Raising a lower bound a few operators at a time: two N–H σ bonds and one lone pair of the molecule [NH2][CaH] with its N–H4 bond stretched to 2.55 Å

The molecule CaH₃N (SMILES [NH2][CaH]), with its N–H4 bond stretched from 1.01 to 2.55 Å. Bond lengths in Å: N–H3 1.02. We keep 6 electrons in 5 delocalized RHF/def2-SVP orbitals, named by their main parts, and freeze the other 24. Filled in the mean field: 1 = σ(N–H3) + sp(N), 2 = σ(N–H3) − sp(N), 3 = σ(N–H4). Empty: 4 = σ*(N–H4), 5 = σ*(N–H3).

Let a_p and b_p remove an up and a down electron from orbital p, and E_pq = a_p†a_q + b_p†b_q. Then H = Σ h_pq E_pq + ½ Σ (pq|rs) (E_pq E_rs − δ_qr E_ps) is defined by these rounded integrals, with h_pq = h_qp and (pq|rs) = (qp|rs) = (rs|pq). Any others are set to zero. That can drop small repulsion integrals. With that and the rounding, this H is only a model of the active space. Energies are in millihartree.
h11 = −3356, h22 = −2818, h33 = −1925, h44 = −2326, h55 = −2077, h13 = 38, h14 = −41, h15 = −281, h23 = −39, h24 = 20, h25 = −271, h34 = −616, h35 = 9, h45 = −1
(11|11) = 664, (11|22) = 588, (11|33) = 334, (11|44) = 481, (11|55) = 608, (22|22) = 602, (22|33) = 318, (22|44) = 445, (22|55) = 553, (33|33) = 383, (33|44) = 406, (33|55) = 296, (44|44) = 509, (44|55) = 417, (55|55) = 680
(12|12) = 130, (13|13) = 38, (14|14) = 72, (15|15) = 92, (23|23) = 14, (24|24) = 25, (25|25) = 116, (34|34) = 177, (35|35) = 7, (45|45) = 20
(11|12) = 41, (11|13) = −24, (11|14) = −6, (11|15) = 90, (11|23) = 17, (11|25) = 61, (11|34) = 190, (11|35) = −4, (22|12) = −24, (22|13) = −17, (22|14) = 2, (22|15) = 32, (22|23) = 16, (22|24) = −5, (22|25) = 76, (22|34) = 166, (22|35) = −2, (22|45) = −2, (33|12) = −14, (33|13) = 15, (33|14) = 15, (33|15) = 33, (33|23) = −6, (33|24) = −2, (33|25) = 38, (33|34) = −29, (33|35) = 3, (44|12) = −24, (44|13) = 11, (44|14) = 26, (44|15) = 73, (44|24) = −6, (44|25) = 77, (44|34) = 65, (44|35) = 3, (44|45) = 2, (55|12) = 101, (55|13) = −15, (55|15) = 29, (55|23) = 10, (55|24) = −4, (55|25) = −19, (55|34) = 155, (55|35) = 2, (55|45) = 12
(12|13) = 5, (12|15) = 3, (12|23) = −5, (12|25) = −71, (12|34) = −11, (12|35) = 5, (12|45) = 14, (13|14) = 50, (13|15) = −3, (13|23) = −12, (13|24) = −13, (13|25) = 3, (13|34) = −13, (13|35) = 10, (13|45) = 17, (14|23) = −14, (14|24) = −19, (14|25) = 13, (14|34) = 4, (14|35) = 15, (14|45) = 25, (15|23) = 5, (15|24) = 7, (15|25) = 66, (15|34) = 41, (15|35) = −2, (23|24) = 17, (23|25) = 4, (23|34) = 13, (24|25) = −2, (24|34) = −3, (24|35) = 2, (24|45) = 3, (25|34) = 39, (25|35) = −2, (25|45) = −7, (34|35) = −3, (34|45) = 3, (35|45) = 12

E₀ is the lowest energy of this finite-basis H for N↑ = 3 up and N↓ = 3 down electrons. Write u_p = a_p†a_p and d_p = b_p†b_p for the occupations. ⟨H⟩ is linear in the moments, the expectation values of normal-ordered products, which make up the reduced density matrices (RDMs). As H is real, we can take the state to be real, so that a product and its adjoint have the same moment. We also average every state over exchanging up and down, so that ⟨d1⟩ = ⟨u1⟩ and so on. Minimizing ⟨H⟩ over all values of the moments that meet a chosen set of necessary conditions is a semidefinite program, and gives a lower bound (the variational 2-RDM method, or bootstrap).

The N-representability conditions that we impose are:
- Sum rules: ⟨(N↑ − 3)X⟩ = ⟨(N↓ − 3)X⟩ = 0, where X is 1, a_p†a_q or b_p†b_q.
- Box bounds: a product of occupations has a moment between 0 and 1, and any other moment is within ±0.5.
- ⟨A†A⟩ ≥ 0 for each single operator A that is a product of one or two creators or annihilators.
- The square O†O has ⟨O†O⟩ ≥ 0 for every real combination O of the operators in a chosen basis, so that their moment matrix ⟨A†B⟩ is positive semidefinite. It has a block for each way of changing N↑ and N↓, up to exchanging them: a†a (with b†b and 1), a†b, aa, ba, a†a†, a†b†, a and a†. Complete blocks give the P (pair), Q (hole pair) and G (particle–hole) conditions.

This H is small enough to diagonalize, so we do that first. To make a trial state, we take the main kets of the exact lowest state, and optimize and round their amplitudes. This trial state, which we don't normalize, gives an upper bound. In its kets, pq creates the singlet pair a_p†b_q† + a_q†b_p†, and pp creates a_p†b_p†.
ψ = 200|11 22 33⟩ − 95|11 22 44⟩ + 23|11 22 34⟩ − 15|11 33 55⟩ − 8|22 33 55⟩ + 7|11 44 55⟩ + 7|12 33 55⟩ + 5|11 25 44⟩ + 5|13 22 45⟩ − 5|22 33 44⟩ − 4|12 44 55⟩ + 4|22 44 55⟩ − 3|11 25 33⟩ − 3|11 25 34⟩ − 3|11 33 44⟩ + 3|15 22 44⟩ + 2|11 23 45⟩ − 2|11 34 55⟩ − 2|12 33 44⟩ − 2|15 22 33⟩ + |12 33 45⟩ + |12 34 55⟩ − |22 34 55⟩
Its energy is U ≈ −10061.923, and its correlation energy, counted from its first ket, is 109. The orbitals hold 1.99, 1.98, 1.61, 0.39 and 0.02 electrons, each rounded separately. By the gap we mean U minus the lower bound, and by a gain or loss a rise or fall of the lower bound. We also solve with complete blocks beforehand, and use that bound and E₀ to judge our progress and decide when to stop.

We start with the operators that come nearest to annihilating ψ, those whose ⟨A†A⟩ in ψ is under 0.3 times its average over all states with this number and spin:
Block a†a: a1†a2, a1†a3, a1†a4, a1†a5, a2†a1, a2†a3, a2†a4, a2†a5, a3†a5, a4†a5, u5, b1†b2, b1†b3, b1†b4, b1†b5, b2†b1, b2†b3, b2†b4, b2†b5, b3†b5, b4†b5, d5
Block a†b: all but a3†b1, a3†b2, a3†b4, a4†b1, a4†b2, a4†b3, a5†b1, a5†b2, a5†b3 and a5†b4
Block aa: a5a1, a5a2, a4a3, a5a3, a5a4
Block ba: b5a1, b5a2, b4a3, b5a3, b3a4, b5a4, b1a5, b2a5, b3a5, b4a5, b5a5
Block a†a†: all but a3†a5† and a4†a5†
Block a†b†: all but a3†b3†, a3†b5†, a4†b4†, a4†b5†, a5†b3†, a5†b4† and a5†b5†
Block a: a5
Block a†: a1†, a2†
The bound is then −12092.

At each step we look for single operators or small groups that would rule out the current minimizer, and shortlist them, mainly by cheap estimates that use ψ. We try each candidate by solving again, and keep the one that raises the bound most per operator. Those that we show or work through are picked afterwards: the winner, and a sample that favours large gains and violations. Choices are made before rounding, and ties or very near ties are broken arbitrarily. Gains, losses and computed bounds follow from the rounded gaps, so a very small gain or loss shows as zero. Moments, matrix entries, weights and other diagnostics are each rounded from unrounded values, so they can disagree in the last digits, or show as zero when small. Numbers are computed in floating point unless they are called proved. Proved bounds are rounded outwards, and the windows between them come from the printed numbers, as do percentages. By the minimizer we mean the optimal moments, taken near their analytic centre if they aren't unique.

In tables, O combines the new operators, and perhaps some already in the basis, so that its square has a negative average at the minimizer.

Steps 1 and 2, showing only what we keep:
step | gap | add | O | ⟨O†O⟩ | in ψ | gain
1 | 2030 | a3†b5† | a3†b5† + 0.8 a1†b2† + 0.8 a2†b1† − 0.8 a3†b1† | −1.9 | 0.18 | 366
2 | 1664 | a3†b3† | a3†b3† − 0.7 a3†b4† − 0.7 a4†b3† | −1.6 | 0.08 | 334

The dual solution is a certificate: it writes ⟨H⟩ as the bound plus nonnegative terms, such as weighted squares. A term's slack is its value in ψ, so the slacks add up to the gap and show where the bound, or ψ, falls short. In a tight certificate, an operator's square can therefore have a large weight only if the operator nearly annihilates ψ. A certificate's split into squares isn't unique, so squares that we quote in different places can come from different splits.

Step 3. The gap is 1330. We try 30 candidates, and show 9.
Slack in each block or other part of the certificate, leaving out any that rounds to zero: box bounds 1181, single operators 62, a†a 3, a†b 9, ba 2, a†b† 73.
The off-diagonal moments that lower the minimizer's energy most, relative to ψ, are ⟨a3†b4†b3a4⟩ = −0.45 (0.01 in ψ; coefficient 354 in ⟨H⟩, counting every term with this moment), ⟨u4a2†a5⟩ = −0.5 (−0.01 in ψ; coefficient 296 in ⟨H⟩), ⟨a1†b2†b5a5⟩ = −0.5 (−0.04 in ψ; coefficient 264 in ⟨H⟩) and ⟨a2†b2†b5a5⟩ = −0.5 (−0.07 in ψ; coefficient 232 in ⟨H⟩).
add | O | ⟨O†O⟩ | in ψ | gain
a4†a1 | a2†a5 − a3†a5 + a4†a1 | −1.5 | 0.82 | 222
a4†a2 | a1†a5 + a3†a5 − a4†a2 | −1.5 | 0.79 | 160
b4†b1 | b2†b5 − b3†b5 + b4†b1 | −1.5 | 0.82 | 222
b4†b3 | b4†b3 − 0.8 a3†a5 + 0.8 b1†b5 − 0.8 b4†b5 | −1.9 | 0.82 | 289
b5†b3 | b5†b3 + 0.8 a1†a4 + 0.8 a3†a5 − 0.8 b1†b4 | −1.9 | 0.77 | 144
a4†b1 | a2†b5 + a3†b5 − a4†b1 | −1.5 | 0.77 | 196
a4a2 | a5a3 − 0.6 a4a2 | −0.43 | 0.090 | 133
a4†b5† | a4†b5† + 0.8 a2†b1† − 0.8 a2†b2† − 0.8 a3†b3† | −1.9 | 0.92 | 228
a5†b5† | a5†b5† + 0.8 a1†b1† − 0.8 a1†b3† − 0.8 a3†b1† + 0.8 a3†b3† | −2.2 | 1.1 | 329
We keep a5†b5†, which puts a pair into σ*(N–H3).

Step 4. The gap is 1001. We try 30 candidates, and show 7.
The minimizer has ⟨a1†b3†b4a4⟩ = −0.5 (0.00 in ψ; coefficient 16 in ⟨H⟩) and ⟨a1†b3†b4a5⟩ = −0.5 (−0.02 in ψ; coefficient 164 in ⟨H⟩). For A = a4†a3, B = b1†b4 and C = b1†b5,
⟨A†A⟩ = ⟨u3⟩ − ⟨u3u4⟩ = 0.48
⟨A†B⟩ = ⟨a1†b3†b4a4⟩ = −0.5, ⟨B†B⟩ = ⟨u4⟩ − ⟨u1u4⟩ = 0.01
⟨A†C⟩ = ⟨a1†b3†b4a5⟩ = −0.5, ⟨B†C⟩ = ⟨a4†a5⟩ − ⟨u1a4†a5⟩ = 0.00, ⟨C†C⟩ = ⟨u5⟩ − ⟨u1u5⟩ = 0.01
So O = A + B + C has ⟨O†O⟩ = −1.5, against 0.77 in ψ.
Adding a4†a3 would constrain ⟨a1†b3†b4a5⟩, ⟨a2†b3†b4a5⟩, ⟨a2†a3†a5a4⟩, ⟨a1†a3†a5a4⟩ and 3 more, whose box-bound terms have slack 79 + 75 + 73 + 52 + 20 = 299. It gains 268.
Other candidates:
add | O | ⟨O†O⟩ | in ψ | gain
a5†a4 | a1†a3 + a1†a4 − a5†a4 | −1.5 | 0.21 | 206
b5†b4 | b1†b3 + b1†b4 − b5†b4 | −1.5 | 0.21 | 206
a5†b3 | a1†b4 − 0.6 a5†b3 | −0.42 | 0.27 | 135
a3†a5† | a1†a3† − a1†a4† + a3†a5† | −1.5 | 0.20 | 212
a4†b4† | a4†b4† + 0.7 a1†b3† + 0.7 a3†b1† | −1.4 | 0.80 | 331
a5†b4† | a5†b4† + 0.8 a1†b3† + 0.8 a3†b1† − 0.8 a3†b3† | −1.9 | 0.85 | 241
We keep a4†b4†, which puts a pair into σ*(N–H4). To see why a3†b3† and a4†b4† go together, note that a3†b3†|11 22 44⟩ = a4†b4†|11 22 33⟩. These kets have amplitudes −95 and 200 in ψ, so they cancel in a3†b3† + 0.47 a4†b4†. Its square averages to 0.0007 in ψ, against 0.18 for a3†b3† alone. The new certificate has a4†b4† in the square of a3†b3† + 0.58 a4†b4† + 0.41 a1†b1† + 0.14 a2†b2† + …, with weight 308, and its cross terms with a4†b4† supply all of the coefficient 354 of ⟨a3†b3†b4a4⟩ in ⟨H⟩.

Step 5. The gap is 670. We try 30 candidates, and show 8.
Terms with most slack, taking at most one from each block: 156(0.5 − ⟨a2†a4†a5a3⟩) has 80; 164(0.5 + ⟨a1†b3†b4a5⟩) has 79.
Off the diagonal, the energy is lowered most by ⟨u4a2†a5⟩ = −0.5 (−0.01 in ψ; coefficient 296 in ⟨H⟩), ⟨u4a1†a5⟩ = −0.5 (0.00 in ψ; coefficient 192 in ⟨H⟩) and ⟨a2†a4†a5a3⟩ = 0.5 (−0.01 in ψ; coefficient −156 in ⟨H⟩).
The minimizer has ⟨a1†a3†a5a4⟩ = 0.5 (0.00 in ψ; coefficient −104 in ⟨H⟩), ⟨a1†b3†b4a5⟩ = −0.5 (−0.02 in ψ; coefficient 164 in ⟨H⟩), ⟨u3⟩ = 0.79, ⟨u5⟩ = 0.03, ⟨u1u5⟩ = 0.02, ⟨u3u4⟩ = 0.02 and ⟨a1†b5†b1a5⟩ = 0.00. For O = a1†a5 + b1†b5 + 0.8 a4†a3,
⟨O†O⟩ = 2[⟨u5⟩ − ⟨u1u5⟩] + 0.64[⟨u3⟩ − ⟨u3u4⟩] + 2⟨a1†b5†b1a5⟩ − 1.6⟨a1†a3†a5a4⟩ + 1.6⟨a1†b3†b4a5⟩ = 0.02 + 0.49 + 0.00 − 0.80 − 0.80 = −1.09, against 0.50 in ψ.
Adding a4†a3 would constrain ⟨a1†b3†b4a5⟩, ⟨a2†b3†b4a5⟩, ⟨a2†a3†a5a4⟩, ⟨a1†a3†a5a4⟩ and ⟨a3†b3†b5a4⟩, whose box-bound terms have slack 79 + 75 + 73 + 52 + 6 = 285. It gains 240.
Other candidates:
add | O | ⟨O†O⟩ | in ψ | gain
b4†b3 | a1†a5 + b1†b5 + 0.8 b4†b3 | −1.1 | 0.50 | 240
a5†b3 | a1†b4 + a2†b4 − 0.8 a5†b3 | −1.1 | 0.46 | 131
a3a2 | a5a3 + 0.5 a3a2 | −0.30 | 0.22 | 106
a4a2 | a5a3 − 0.8 a4a2 | −0.67 | 0.15 | 130
a4†a5† | a1†a2† − a2†a4† + 0.8 a4†a5† | −1.1 | 0.54 | 212
a4†b5† | a4†b5† + 0.9 a1†b2† + 0.9 a2†b1† − 0.9 a2†b2† | −1.9 | 0.78 | 227
a5†b4† | a5†b4† + 0.9 a1†b2† + 0.9 a2†b1† − 0.9 a2†b2† | −1.9 | 0.78 | 227
We keep a4†a3, which moves an electron from σ(N–H4) to σ*(N–H4).

Step 6. The gap is 430. We try 32 candidates.
Off the diagonal, the energy is lowered most by ⟨u4a2†a5⟩ = −0.5 (−0.01 in ψ; coefficient 296 in ⟨H⟩), ⟨u4a1†a5⟩ = −0.5 (0.00 in ψ; coefficient 192 in ⟨H⟩), ⟨a3†a4⟩ = 0.08 (0.05 in ψ; coefficient −2464 in ⟨H⟩) and ⟨a2†a4†a5a3⟩ = 0.5 (−0.01 in ψ; coefficient −156 in ⟨H⟩).
As a check, we then solve for each operator not yet in block a†a, with these gains: the constant → 0; u1 → 0; u2 → 0; a3†a1 → 91; a3†a2 → 134; u3 → 90; a3†a4 → 137; a4†a1 → 95; a4†a2 → 82; u4 → 121; a5†a1 → 52; a5†a2 → 84; a5†a3 → 118; a5†a4 → 224; d1 → 0; d2 → 0; b3†b1 → 91; b3†b2 → 134; d3 → 99; b3†b4 → 151; b4†b1 → 96; b4†b2 → 82; b4†b3 → 13; d4 → 128; b5†b1 → 29; b5†b2 → 57; b5†b3 → 118; b5†b4 → 224.
And for each not yet in block ba: b1a1 → 0; b2a1 → 31; b3a1 → 21; b4a1 → 1; b1a2 → 31; b2a2 → 6; b3a2 → 4; b4a2 → 4; b1a3 → 21; b2a3 → 4; b3a3 → 6; b1a4 → 1; b2a4 → 4; b4a4 → 8.
The best of these is also the best of our candidates. We keep a5†a4, which moves an electron from σ*(N–H4) to σ*(N–H3). The new certificate has a5†a4 in the square of a2†a3 − 0.99 a5†a4 + 0.92 a2†a4 + 0.64 a1†a4 + …, with weight 79, and its cross terms with a5†a4 supply 144 of the coefficient 296 of ⟨u4a2†a5⟩ in ⟨H⟩.

Step 7. The gap is 206.3. We try 29 candidates, and show 9.
Terms with most slack: the square of b1†b5 + 0.96 b2†b5 − 0.95 u5 + 0.91 a2†a5 + … with weight 137 has 38; 60(0.5 + ⟨a1†b3†b5a4⟩) has 29; 52(0.5 + ⟨a1†b2†b5a4⟩) has 26.
(a) The minimizer has ⟨a1†b3†b5a4⟩ = −0.5 (−0.02 in ψ; coefficient 60 in ⟨H⟩), ⟨a1†b2†b5a4⟩ = −0.5 (0.00 in ψ; coefficient 52 in ⟨H⟩), ⟨u1⟩ = 0.98, ⟨u5⟩ = 0.09, ⟨u1u4⟩ = 0.33, ⟨u2u5⟩ = 0.02, ⟨u3u5⟩ = 0.07 and ⟨u5a2†a3⟩ = 0.00. For O = b3†b5 + 0.9 a4†a1 + 0.9 b2†b5,
⟨O†O⟩ = [⟨u5⟩ − ⟨u3u5⟩] + 0.81[⟨u1⟩ − ⟨u1u4⟩] + 0.81[⟨u5⟩ − ⟨u2u5⟩] + 1.8⟨a1†b3†b5a4⟩ − 1.8⟨u5a2†a3⟩ + 1.62⟨a1†b2†b5a4⟩ = 0.02 + 0.53 + 0.06 − 0.90 + 0.00 − 0.81 = −1.10, against 0.62 in ψ.
Adding a4†a1 would constrain ⟨a1†b3†b5a4⟩, ⟨a1†b2†b5a4⟩ and ⟨a1†a2†a5a4⟩, whose box-bound terms have slack 29 + 26 + 12 = 67. It gains 62.6.
(b) The minimizer has ⟨a1†b2†b4a5⟩ = −0.5 (0.00 in ψ; coefficient 28 in ⟨H⟩), ⟨u1d2⟩ = 0.88 and ⟨u4d5⟩ = 0.06. For O = b5a4 + 0.5 b1a2,
⟨O†O⟩ = ⟨u4d5⟩ + 0.25⟨u1d2⟩ + ⟨a1†b2†b4a5⟩ = 0.06 + 0.22 − 0.50 = −0.22, against 0.25 in ψ.
Adding b1a2 would constrain ⟨a1†b2†b5a4⟩ and ⟨a1†b2†b4a5⟩, whose box-bound terms have slack 26 + 14 = 40. It gains 32.5.
(c) The minimizer has ⟨a1†b2†b4a5⟩ = −0.5 (0.00 in ψ; coefficient 28 in ⟨H⟩) and ⟨a2†b2†b5a4⟩ = 0.5 (0.00 in ψ; coefficient −8 in ⟨H⟩). For A = a1†b2†, B = a2†b2† and C = a5†b4†,
⟨A†A⟩ = 1 − ⟨u1⟩ − ⟨u2⟩ + ⟨u1d2⟩ = 0.02
⟨A†B⟩ = −⟨a1†a2⟩ + ⟨d2a1†a2⟩ = 0.03, ⟨B†B⟩ = 1 − 2⟨u2⟩ + ⟨u2d2⟩ = 0.05
⟨A†C⟩ = ⟨a1†b2†b4a5⟩ = −0.5, ⟨B†C⟩ = ⟨a2†b2†b5a4⟩ = 0.5, ⟨C†C⟩ = 1 − ⟨u4⟩ − ⟨u5⟩ + ⟨u4d5⟩ = 0.63
So O = A − 0.9B + 0.9C has ⟨O†O⟩ = −1.2, against 0.64 in ψ.
Adding a5†b4† would constrain ⟨a1†b3†b5a4⟩, ⟨a1†b2†b5a4⟩, ⟨a1†b2†b4a5⟩, ⟨a2†b2†b5a4⟩ and ⟨a2†b3†b5a4⟩, whose box-bound terms have slack 29 + 26 + 14 + 4 + 4 = 77. It gains 93.9.
Gains from other candidates: b4†b1 → 62.9; b5†b3 → 37.2; a5†b1 → 19.0; b3a1 → 19.6; a4†a5† → 22.4; a4†b5† → 93.8.
We keep a5†b4†, which puts a pair into σ*(N–H4) and σ*(N–H3). The new certificate has a5†b4† in the square of a1†b4† + a2†b3† + 0.91 a1†b3† + 0.71 a3†b1† + 0.31 a5†b4† + …, with weight 135, and its cross terms with a5†b4† supply all of the coefficient 60 of ⟨a1†b3†b5a4⟩ in ⟨H⟩.

Step 8. The gap is 112.4. We try 28 candidates, and show 7.
Slack by part: box bounds 16, a†a 44, a†b 2, ba 1, a†a† 1, a†b† 48.
Terms with most slack: the square of a2†a5 + 0.72 a1†a5 + 0.59 b1†b5 − 0.5 u5 + … with weight 162 has 27; the square of a2†b2† + 0.78 a1†b1† + 0.54 a2†b1† + 0.52 a1†b2† + … with weight 284 has 19; 24(0.5 + ⟨a1†a2†a5a4⟩) has 12.
The minimizer has ⟨a1†a2†a5a3⟩ = 0.5 (0.00 in ψ; coefficient −8 in ⟨H⟩) and ⟨a1†a2†a5a4⟩ = −0.5 (0.00 in ψ; coefficient 24 in ⟨H⟩). For A = a1†a3, B = a1†a4 and C = a5†a2,
⟨A†A⟩ = ⟨u3⟩ − ⟨u1u3⟩ = 0.01
⟨A†B⟩ = ⟨a3†a4⟩ − ⟨u1a3†a4⟩ = 0.01, ⟨B†B⟩ = ⟨u4⟩ − ⟨u1u4⟩ = 0.01
⟨A†C⟩ = ⟨a1†a2†a5a3⟩ = 0.5, ⟨B†C⟩ = ⟨a1†a2†a5a4⟩ = −0.5, ⟨C†C⟩ = ⟨u2⟩ − ⟨u2u5⟩ = 0.90
So O = A − B − 0.8C has ⟨O†O⟩ = −1.0, against 0.64 in ψ.
Adding a5†a2 gains 22.1.
Other candidates:
add | O | ⟨O†O⟩ | in ψ | gain
a4†a2 | a1†a5 − 0.5 a4†a2 | −0.31 | 0.20 | 15.2
b3†b4 | a2†a5 + 0.8 b3†b4 + 0.6 a4†a3 | −0.24 | 0.055 | 35.2
b4†b1 | b2†b5 + 0.5 b4†b1 | −0.28 | 0.21 | 15.2
b4†b3 | a2†a5 + b2†b5 + 0.3 a4†a3 + 0.3 b4†b3 | −0.056 | 0.13 | 7.1
b5†b2 | b1†b3 − b1†b4 − 0.8 b5†b2 | −1.0 | 0.64 | 33.1
a2a1 | a5a4 − 0.9 a5a3 + 0.8 a2a1 | −0.93 | 0.64 | 14.0
We keep b3†b4, which moves an electron from σ*(N–H4) to σ(N–H4). Note that b3†b4|11 22 44⟩ = a4†a3|11 22 33⟩. These kets have amplitudes −95 and 200 in ψ, so they cancel in b3†b4 + 0.47 a4†a3. Its square averages to 0.015 in ψ, against 0.19 for b3†b4 alone. The new certificate has b3†b4 in the square of a2†a5 + 0.56 a1†a5 + 0.55 b2†b5 + 0.39 b3†b4 + 0.34 a4†a3 + …, with weight 226, and its cross terms with b3†b4 supply 61 of the coefficient 354 of ⟨a3†b3†b4a4⟩ in ⟨H⟩.

Step 9. The gap is 77.2. We try 29 candidates, and show 8.
Terms with most slack: the square of a2†b2† + 0.78 a1†b1† + 0.54 a2†b1† + 0.52 a1†b2† + … with weight 287 has 18; 24(0.5 + ⟨a1†a2†a5a4⟩) has 12.
The minimizer has ⟨u4a2†a5⟩ = −0.144 (−0.01 in ψ; coefficient 296 in ⟨H⟩), ⟨d4a2†a5⟩ = −0.098 (−0.01 in ψ; coefficient 308 in ⟨H⟩), ⟨u4⟩ = 0.44, ⟨u5⟩ = 0.059, ⟨u2u5⟩ = 0.014, ⟨u3u4⟩ = 0.02, ⟨a2†a4†a5a3⟩ = 0.05, ⟨a2†b5†b2a5⟩ = 0.005 and ⟨a2†b4†b3a5⟩ = −0.07. For O = b2†b5 + 0.7 a2†a5 + 0.5 d4 + 0.2 b3†b4,
⟨O†O⟩ = 1.49[⟨u5⟩ − ⟨u2u5⟩] + 0.25⟨u4⟩ + 0.04[⟨u4⟩ − ⟨u3u4⟩] + 1.4⟨a2†b5†b2a5⟩ + ⟨u4a2†a5⟩ − 0.4⟨a2†a4†a5a3⟩ + 0.7⟨d4a2†a5⟩ + 0.28⟨a2†b4†b3a5⟩ = 0.194 (diagonal) − 0.245 (cross terms) = −0.051, against 0.059 in ψ.
Adding d4 gains 19.9.
Other candidates:
add | O | ⟨O†O⟩ | in ψ | gain
a5†a2 | a1†a3 − a1†a4 − 0.8 a5†a2 | −1.0 | 0.64 | 26.0
a5†a3 | a1†a3 − 0.5 a1†a4 + 0.2 a5†a3 | −0.014 | 0.040 | 2.4
b4†b1 | b2†b5 + 0.6 b4†b1 | −0.35 | 0.30 | 13.3
b5†b2 | b1†b3 − b1†b4 − 0.8 b5†b2 | −1.0 | 0.64 | 30.2
a2a1 | a5a3 − 0.4 a2a1 | −0.24 | 0.17 | 11.9
a4†a5† | a1†a2† + 0.6 a4†a5† | −0.40 | 0.29 | 14.4
a4†b5† | a1†b3† + 0.8 a3†b1† + 0.4 a1†b4† + 0.2 a4†b5† + 0.2 a5†b4† | −0.011 | 0.041 | 2.5
We keep b5†b2, which moves an electron from σ(N–H3) − sp(N) to σ*(N–H3).

Step 10. The gap is 47.0. We try 31 candidates, and show 6.
Slack by part: a†a 19.5, a†b 3.1, ba 0.3, a†a† 0.6, a†b† 23.5.
Terms with most slack: the square of a1†b4† + 0.76 a1†b3† + 0.74 a2†b3† + 0.65 a2†b4† + … with weight 130 has 11; the square of a2†a5 + 0.84 a1†a5 + 0.81 b1†b5 + 0.8 b2†b5 + … with weight 139 has 10; the square of a4†b5 − 0.65 a3†b5 + 0.12 a1†b2 + 0.08 a1†b3 + … with weight 267 has 2.9.
add | O | ⟨O†O⟩ | in ψ | gain
u4 | a2†a5 + 0.4 u4 + 0.4 b2†b5 + 0.2 b5†b2 | −0.036 | 0.039 | 15.3
d4 | a2†a5 + 0.8 b2†b5 + 0.5 d4 + 0.2 b5†b2 + 0.1 a4†a3 | −0.058 | 0.053 | 17.8
b5†b3 | b1†b3 + 0.9 b2†b3 + 0.8 a2†a4 − 0.8 b1†b4 − 0.3 a5†a4 + 0.2 b5†b3 | −0.025 | 0.076 | 1.1
b4a2 | b3a5 + b4a5 + 0.3 b4a2 | −0.022 | 0.028 | 0.7
b3a3, b4a4 | b4a4 − 0.9 b4a3 − 0.9 b3a4 + 0.7 b3a3 | −0.14 | 0.008 | 3.1
b2a4 | b5a3 + b5a4 + 0.3 b2a4 | −0.022 | 0.028 | 0.7
We keep d4, which counts the down electrons in σ*(N–H4).

Step 11. The gap is 29.24. We try 30 candidates, and show 10.
Slack by part: a†a 8.7, a†b 3.6, ba 0.6, a†a† 0.6, a†b† 15.7.
Off the diagonal, the energy is lowered most by ⟨a3†b4†b3a4⟩ = −0.07 (0.01 in ψ; coefficient 354 in ⟨H⟩), ⟨a3†a4⟩ = 0.059 (0.048 in ψ; coefficient −2464 in ⟨H⟩), ⟨a2†b2†b5a5⟩ = −0.13 (−0.07 in ψ; coefficient 232 in ⟨H⟩) and ⟨a1†a5⟩ = −0.005 (−0.014 in ψ; coefficient −1124 in ⟨H⟩).
add | O | ⟨O†O⟩ | in ψ | gain
a5†a1 | b1†b5 + 0.6 b2†b5 + 0.3 a4†a3 + 0.3 b3†b4 + 0.2 d4 + 0.14 a5†a1 | −0.0073 | 0.025 | 3.59
a5†a1, a5†a2 | b2†b5 + 0.3 b3†b4 + 0.2 a4†a3 + 0.2 a5†a2 + 0.1 a5†a1 | −0.017 | 0.021 | 10.56
a5†a2 | b2†b5 + 0.3 b3†b4 + 0.2 a4†a3 + 0.15 a5†a2 | −0.011 | 0.010 | 6.18
b4†b3 | a2†a5 + 0.7 a1†a5 + 0.2 b3†b4 + 0.2 b4†b3 + 0.2 b5†b2 + 0.1 a4†a3 | −0.0070 | 0.038 | 2.87
a3†b1 | a4†b5 − 0.8 a3†b5 − 0.1 a3†b1 | −0.0035 | 0.012 | 0.61
a3†b4, a4†b3 | a3†b4 + 0.9 a1†b5 − 0.5 a4†b3 | −0.025 | 0.0052 | 2.03
a4†b2 | a3†b5 − a4†b5 − 0.1 a4†b2 | −0.0063 | 0.015 | 0.72
a4†b3 | a3†b3 − a4†b4 + 0.5 a2†b5 + 0.2 a4†b3 | −0.0065 | 0.0062 | 0.64
b3a3, b4a4 | b4a4 − 0.8 b4a3 − 0.8 b3a4 + 0.6 b3a3 | −0.091 | 0.010 | 2.97
a4†b5† | a1†b3† + a3†b1† + 0.2 a4†b5† + 0.2 a5†b4† | −0.020 | 0.038 | 3.29
We keep a5†a2, which moves an electron from σ(N–H3) − sp(N) to σ*(N–H3). Note that b2†b5|11 33 55⟩ = a5†a2|11 22 33⟩. These kets have amplitudes −15 and 200 in ψ, so they cancel in b2†b5 + 0.075 a5†a2. Its square averages to 0.0027 in ψ, against 0.0082 for b2†b5 alone.

Step 12. The gap is 23.06. We try 29 candidates, and show 10.
Terms with most slack: the square of a1†b1† + 0.62 a1†b3† + 0.61 a2†b1† + 0.57 a4†b1† + … with weight 224 has 5; the square of b2†b5 + 0.87 a2†a5 + 0.78 a1†a5 + 0.76 b1†b5 + … with weight 208 has 4.5; the square of a4†b5 − 0.67 a3†b5 − 0.17 a1†b4 + 0.15 a1†b2 + … with weight 253 has 2.8.
(a) The minimizer has ⟨u4d4⟩ = 0.141 (0.18 in ψ), ⟨a4†b4†b5a5⟩ = −0.024 (0.001 in ψ; coefficient 40 in ⟨H⟩), ⟨u3d3⟩ = 0.70 (0.79 in ψ), ⟨u5d5⟩ = 0.023, ⟨a3†b3†b4a4⟩ = −0.311 and ⟨a3†b3†b5a5⟩ = −0.005. For O = b4a4 + 0.7 b5a5 + 0.4 b3a3,
⟨O†O⟩ = ⟨u4d4⟩ + 0.49⟨u5d5⟩ + 0.16⟨u3d3⟩ + 1.4⟨a4†b4†b5a5⟩ + 0.8⟨a3†b3†b4a4⟩ + 0.56⟨a3†b3†b5a5⟩ = 0.141 + 0.011 + 0.112 − 0.034 − 0.249 − 0.003 = −0.022, against 0.012 in ψ.
Adding b3a3 and b4a4 gains 2.85, and separately they gain 0.28 and 0.07.
(b) The minimizer has ⟨u1d3⟩ = 0.775 (0.804 in ψ) and ⟨a1†b3†b4a5⟩ = −0.07 (−0.02 in ψ; coefficient 164 in ⟨H⟩). For A = a1†b3†, B = a3†b1†, C = a4†b5† and D = a5†b4†,
⟨A†A⟩ = 1 − ⟨u1⟩ − ⟨u3⟩ + ⟨u1d3⟩ = 0.009
⟨A†B⟩ = ⟨a1†b3†b1a3⟩ = 0.0034, ⟨B†B⟩ = 1 − ⟨u1⟩ − ⟨u3⟩ + ⟨u1d3⟩ = 0.009
⟨A†C⟩ = ⟨a1†b3†b5a4⟩ = −0.059, ⟨B†C⟩ = ⟨a1†b3†b4a5⟩ = −0.070, ⟨C†C⟩ = 1 − ⟨u4⟩ − ⟨u5⟩ + ⟨u4d5⟩ = 0.77
⟨A†D⟩ = ⟨a1†b3†b4a5⟩ = −0.070, ⟨B†D⟩ = ⟨a1†b3†b5a4⟩ = −0.059, ⟨C†D⟩ = ⟨a4†b5†b4a5⟩ = 0.00, ⟨D†D⟩ = 1 − ⟨u4⟩ − ⟨u5⟩ + ⟨u4d5⟩ = 0.77
So O = A + B + 0.2C + 0.2D has ⟨O†O⟩ = −0.017, against 0.038 in ψ.
Adding a4†b5† gains 2.65.
Gains from other candidates: a5†a1 → 4.38; b3†b1 → 0.17; d3 → 0.28; b5†b1 → 3.51; b3a1 → 0.19; b1a3 → 0.19; b2a3 → 0.09; a3†a5† → 0.17.
We keep a5†a1, which moves an electron from σ(N–H3) + sp(N) to σ*(N–H3).

Step 13. The gap is 18.68. We try 29 candidates, and show 9.
(a) The minimizer has ⟨a4†b4†b5a5⟩ = −0.036 (0.00 in ψ; coefficient 40 in ⟨H⟩), ⟨u4d4⟩ = 0.140 (0.18 in ψ), ⟨u3d3⟩ = 0.69, ⟨u5d5⟩ = 0.020, ⟨a3†b3†b4a4⟩ = −0.306 and ⟨a3†b3†b5a5⟩ = 0.000. For O = b4a4 + 0.9 b5a5 + 0.4 b3a3,
⟨O†O⟩ = ⟨u4d4⟩ + 0.81⟨u5d5⟩ + 0.16⟨u3d3⟩ + 1.8⟨a4†b4†b5a5⟩ + 0.8⟨a3†b3†b4a4⟩ + 0.72⟨a3†b3†b5a5⟩ = 0.140 + 0.016 + 0.110 − 0.065 − 0.245 + 0.000 = −0.044, against 0.016 in ψ.
Adding b3a3 and b4a4 gains 3.04, and separately they gain 0.35 and 0.12.
(b) The minimizer has ⟨u1d3⟩ = 0.771 (0.804 in ψ) and ⟨a1†b3†b4a5⟩ = −0.06 (−0.02 in ψ; coefficient 164 in ⟨H⟩). For A = a1†b3†, B = a3†b1†, C = a4†b5† and D = a5†b4†,
⟨A†A⟩ = 1 − ⟨u1⟩ − ⟨u3⟩ + ⟨u1d3⟩ = 0.0086
⟨A†B⟩ = ⟨a1†b3†b1a3⟩ = 0.0038, ⟨B†B⟩ = 1 − ⟨u1⟩ − ⟨u3⟩ + ⟨u1d3⟩ = 0.0086
⟨A†C⟩ = ⟨a1†b3†b5a4⟩ = −0.059, ⟨B†C⟩ = ⟨a1†b3†b4a5⟩ = −0.059, ⟨C†C⟩ = 1 − ⟨u4⟩ − ⟨u5⟩ + ⟨u4d5⟩ = 0.76
⟨A†D⟩ = ⟨a1†b3†b4a5⟩ = −0.059, ⟨B†D⟩ = ⟨a1†b3†b5a4⟩ = −0.059, ⟨C†D⟩ = ⟨a4†b5†b4a5⟩ = −0.01, ⟨D†D⟩ = 1 − ⟨u4⟩ − ⟨u5⟩ + ⟨u4d5⟩ = 0.76
So O = A + B + 0.2C + 0.16D has ⟨O†O⟩ = −0.011, against 0.030 in ψ.
Adding a4†b5† gains 1.88.
Gains from other candidates: a3†a4 → 0.27; b4†b3 → 1.56; b4†b3 and b5†b1 → 3.36; a3†b1 → 0.66; a4†b3 → 0.12; b1a3 → 0.14; a5†b3† → 0.13.
We keep a4†b5†, which puts a pair into σ*(N–H4) and σ*(N–H3).

Step 14. The gap is 16.80. We try 30 candidates, and show 6.
Terms with most slack: the square of b2†b5 + 0.87 a2†a5 + 0.77 b1†b5 + 0.77 a1†a5 + … with weight 215 has 3.5; the square of a4†b5 − 0.66 a3†b5 + 0.23 a1†b2 − 0.17 a1†b4 + … with weight 247 has 2.7; the square of a1†b1† + 0.42 a2†b2† + 0.25 a1†b3† + 0.24 a1†b4† + … with weight 444 has 2.3.
add | O | ⟨O†O⟩ | in ψ | gain
a3†a4, b4†b3 | b2†b5 + 0.5 a3†a4 + 0.5 b3†b4 + 0.3 a4†a3 + 0.3 b4†b3 + 0.1 a5†a2 | −0.013 | 0.021 | 2.44
d2 | b1†b5 + 0.7 b2†b5 + 0.12 a5†a2 + 0.1 a5†a1 + 0.09 a4†a3 + 0.07 d2 | −0.00064 | 0.0067 | 0.37
b5†b1 | a1†a5 + 0.2 b3†b4 + 0.1 a4†a3 + 0.1 d4 + 0.07 b5†b1 + 0.06 b5†b2 | −0.0023 | 0.0021 | 1.80
a3†b4, a4†b3 | a3†b4 − 0.8 a3†b3 + 0.8 a4†b4 − 0.6 a4†b3 | −0.038 | 0.0093 | 1.73
b3a3, b4a4 | b4a4 + 0.9 b5a5 + 0.4 b3a3 | −0.049 | 0.016 | 3.15
a3†a5† | a1†a4† − 0.6 a2†a4† + 0.1 a3†a5† | −0.00086 | 0.0016 | 0.13
We keep b5†b1, which moves an electron from σ(N–H3) + sp(N) to σ*(N–H3).

Steps 15 to 23, showing only what we keep:
step | gap | add | O | ⟨O†O⟩ | in ψ | gain
15 | 15.00 | b3a3, b4a4 | b4a4 − 0.8 b4a3 − 0.8 b3a4 + 0.6 b3a3 | −0.084 | 0.010 | 3.02
16 | 11.98 | b4†b3 | (no short one found with round coefficients and a sizeable violation) | – | – | 1.19
17 | 10.79 | u1, d3 | u5 + 0.8 u1 + 0.8 a1†a2 − 0.8 d3 − 0.8 d4 | −0.010 | 0.0044 | 2.07
18 | 8.72 | a4†a1 | b3†b5 + 0.8 b1†b4 + 0.7 a4†a5 + 0.1 a4†a1 | −0.0054 | 0.011 | 0.80
19 | 7.92 | a4†b3 | a2†b5 + 0.8 a5†b5 − 0.6 a3†b3 − 0.15 a4†b3 | −0.0069 | 0.0091 | 0.47
20 | 7.45 | a5†b2 | a2†b5 − 0.4 a4†b4 − 0.1 a5†b2 | −0.0032 | 0.0032 | 0.41
21 | 7.04 | a5†b1 | a1†b5 − 0.4 a4†b4 − 0.05 a5†b1 − 0.03 a5†b2 | −0.0021 | 0.00083 | 0.53
22 | 6.51 | b3†b2 | b1†b5 − 0.4 b2†b5 + 0.06 b3†b2 − 0.05 b3†b4 + 0.04 a5†a1 − 0.02 b4†b3 | −0.00034 | 0.0013 | 0.28
23 | 6.23 | u2 | u5 + 0.7 u2 − 0.7 d3 − 0.7 d4 + 0.6 a2†a1 + 0.4 a1†a2 | −0.0016 | 0.0013 | 0.25

With 25 operators added, the bound is −10067.90 and the gap is 5.98. We stop here to keep the program small.

Gains from completing one block: a†a → 1.49; a†b → 0.49; aa → 0.00; ba → 0.54; a†a† → 0.17; a†b† → 0.06.
Completing every block, which gives all of P, Q and G, would leave a gap of 3.87. Adding the T1 and T2 conditions as well, ⟨O†O + OO†⟩ ≥ 0 for every cubic O, would leave 0.587.

To see which of the first 18 choices still matter, we take each out of the final basis in turn:
operators | gain when added | loss if removed now
a3†b5† | 366 | 1.02
a3†b3† | 334 | 86.6
a5†b5† | 329 | 2.78
a4†b4† | 331 | 51.2
a4†a3 | 240 | 16.07
a5†a4 | 224 | 0.49
a5†b4† | 93.9 | 0.60
b3†b4 | 35.2 | 26.1
b5†b2 | 30.2 | 3.63
d4 | 17.8 | 2.58
a5†a2 | 6.18 | 2.48
a5†a1 | 4.38 | 1.46
a4†b5† | 1.88 | 0.64
b5†b1 | 1.80 | 1.81
b3a3, b4a4 | 3.02 | 1.99
b4†b3 | 1.19 | 1.13
u1, d3 | 2.07 | 2.95
a4†a1 | 0.80 | 1.03

A cheaper search takes the candidate with the highest score per operator at each step, without trying the others. Let −v be the lowest eigenvalue that the candidate's block would have at the minimizer, and s the average in ψ of that eigenvector's square. From the same start, each score picks up to 13 operators, and stops sooner if it finds no candidate that fits. These are its picks, and the gap after each:
By the violation v: a3†b3† → 1690; a4†b4† → 1393; a3†b5† → 1013; a5†b5† → 670; a4†b5† → 443; a3†a5† → 212.3; a4†a5† → 94.0; a5†a4 → 85.6; a3†a4 and b4†b3 → 56.1; b3†b4 → 50.2; a4†a3 → 40.0; u3 → 33.4.
By the relative violation v/(v + s): a3†b3† → 1690; a3†b5† → 1330; a5†a4 → 1101; b4a4 → 1095; a3†a5† → 1054; a4†b4† → 738; b3a3 → 719; a5†b4† → 510; a5†b5† → 199.6; a4†a5† → 77.7; a4†b3 → 77.1; a3†b4 → 76.9; b2a2 → 76.2.
By their product v²/(v + s): a3†b3† → 1690; a4†b4† → 1393; a3†b5† → 1013; a5†b5† → 670; a3†a5† → 444; a4†b5† → 212.3; a4†a5† → 94.0; a5†a4 → 85.6; a4†a3 and b3†b4 → 56.1; a3†a4 and b4†b3 → 40.0; d4 → 32.2.
The search above left 16.80 after 13 operators.

The sum-of-squares certificate for the conditions that we chose, rounded to rational numbers and verified in exact arithmetic, proves E₀ ≥ −10067.90. These are some of its main squares:
weight | operator | slack
373 | b2†b5 + 0.58 a2†a5 + 0.47 a1†a5 + 0.34 b1†b5 + … | 0.5
274 | a1†a5 + 0.91 a2†a5 − 0.53 b1†b2 − 0.3 d5 + … | 0.5
254 | a3†b3† − 0.51 a3†b4† − 0.51 a4†b3† + 0.36 a4†b4† + … | 0.03
217 | b1†b5 − 0.48 d3 + 0.46 a1†a2 + 0.45 u5 + … | 0.3
113 | b4a4 + 0.54 b3a3 − 0.35 b4a3 − 0.35 b3a4 + … | 0.5
107 | b1†b2 − 0.65 d3 − 0.59 d4 + 0.55 u1 + … | 0.4
Since b2†b5 puts an electron into the nearly full σ(N–H3) − sp(N), it nearly annihilates ψ, and its square averages to only 0.0082 there.

With the trial state, we have proved −10067.90 ≤ E₀ ≤ −10061.92, a window of 5.98, or 5.5% of ψ's correlation energy. Our earlier diagonalization gave E₀ ≈ −10062.48, so the lower bound is off by 5.42 and the upper by 0.56.